The transverse-field Ising model on a polyhedron of 8 triangles and 6 quadrilaterals, at Γ = 3

With Pauli matrices on 12 sites, H = C − Γ Σ Xᵢ and C = Σ J ZᵢZⱼ over 24 bonds:
J = −1 on the path 1–2–…–12, 1–3, 1–6, 2–5, 4–6, 4–8, 4–9, 5–7, 5–8, 6–9, 7–9, 7–11, 8–12, 10–12
Bound the lowest energy E₀.

Bounds are rounded outwards (lower ones down, upper ones up), and the values g(b) are rounded down before they are summed. Errors come from the printed bounds.

C is least, −24, in 2 configurations, such as all up. So −24 − 12×3 = −60 ≤ E₀ ≤ −36, the energy with every X = 1. Give each site half of its bonds' energy, of size at most ½Σ|J|. Xᵢ anticommutes with that, so E₀ ≥ −6×√(3² + 1.5²) − 6×√(3² + 2.5²) ≥ −43.556.

No off-diagonal element is positive, so E₀ ≥ min Hψ/ψ over configurations, for any ψ > 0 (Barta). Take ψ = r^(C/2) with r = 0.835. If flipping site i raises C by 2bᵢ, then Hψ/ψ = Σ g(bᵢ) with g(b) = −b/2 − 3×0.835ᵇ, which is at least −3.718 at b = 5, −3.247 at 3, −3.005 at 1, −3.093 at −1, −3.654 at −3, −4.891 at −5. The worst configuration at each value of C:
C | configurations | down spins of the worst | Hψ/ψ
−24 | 2 | {} | 6g(5) + 6g(3) ≥ −41.79
−18 | 16 | {1} | 5g(5) + 4g(3) + 2g(1) + g(−3) ≥ −41.242
−16 | 12 | {1,2} | 4g(5) + 5g(3) + 3g(−1) ≥ −40.386
−14 | 12 | {4} | g(5) + 9g(3) + g(1) + g(−5) ≥ −40.837
−12 | 58 | {1,10} | 4g(5) + 2g(3) + 4g(1) + 2g(−3) ≥ −40.694
−10 | 84 | {1,2,10} | 3g(5) + 3g(3) + 2g(1) + 3g(−1) + g(−3) ≥ −39.838
−8 | 132 | {1,4} | g(5) + 6g(3) + 2g(1) + g(−1) + g(−3) + g(−5) ≥ −40.848
−6 | 256 | {1,2,4} | g(5) + 5g(3) + 2g(1) + 2g(−1) + g(−3) + g(−5) ≥ −40.694
−4 | 414 | {4,7} | 4g(3) + 6g(1) + 2g(−5) ≥ −40.8
−2 | 600 | {1,4,10} | g(5) + 2g(3) + 5g(1) + g(−1) + 2g(−3) + g(−5) ≥ −40.529
0 | 716 | {1,2,4,10} | g(5) + g(3) + 5g(1) + 2g(−1) + 2g(−3) + g(−5) ≥ −40.375
2 | 684 | {1,4,7} | 2g(3) + 5g(1) + 2g(−1) + g(−3) + 2g(−5) ≥ −41.141
4 | 534 | {1,2,4,7} | 2g(3) + 3g(1) + 4g(−1) + g(−3) + 2g(−5) ≥ −41.317
6 | 324 | {2,4,6,7,8} | g(3) + 2g(1) + 6g(−1) + 2g(−3) + g(−5) ≥ −40.014
8 | 162 | {1,4,7,10} | 4g(1) + 4g(−1) + 2g(−3) + 2g(−5) ≥ −41.482
10 | 72 | {1,2,4,7,10} | 2g(1) + 6g(−1) + 2g(−3) + 2g(−5) ≥ −41.658
12 | 18 | {2,4,6,7,8,10} | 8g(−1) + 2g(−3) + 2g(−5) ≥ −41.834
So Barta's bound is E₀ ≥ −41.834.

The eigenvector certifies −39.14790 ≤ E₀ ≤ −39.14789. It has mean X ≈ 0.84, and weight ≈ 0.068 on the 2 minima of C. Optimized Barta and Rayleigh bounds, with sizes counted after symmetry, and errors from that upper end relative to the 3.14789 that it gains below −36:
  log ψ ∝ C (1 parameter): −41.801 (84%) and −38.926 (7.0%)
  a weight per bond (4 parameters): −41.472 (74%) and −38.944 (6.5%)
  + ZᵢZⱼ at distance 2 (7 parameters): −40.342 (38%) and −39.117 (0.98%)
  + all ZᵢZⱼ (10 parameters): −39.839 (22%) and −39.126 (0.70%)
  + any function of each bᵢ (14 parameters): −39.429 (8.9%) and −39.1446 (0.10%)
Minimizing ⟨H⟩ subject only to ⟨O†O⟩ ≥ 0 needs no enumeration. It gives −39.584 (14%; 32 moments) with O spanned by 1 and single Paulis, −39.584 (14%; 79 moments) with bond ZZ too and −39.190 (1.3%; 530 moments, 0.6 s) with all bond strings.

The two simple lower bounds at other fields, each retuned:
Γ | anticommutation ≥ | r | Barta ≥ | E₀ ≤
0.25 | −24.20 | 0.482 | −24.21 | −24.10
1 | −26.98 | 0.6492 | −26.34 | −25.60
10 | −122.52 | 0.9493 | −121.60 | −120.64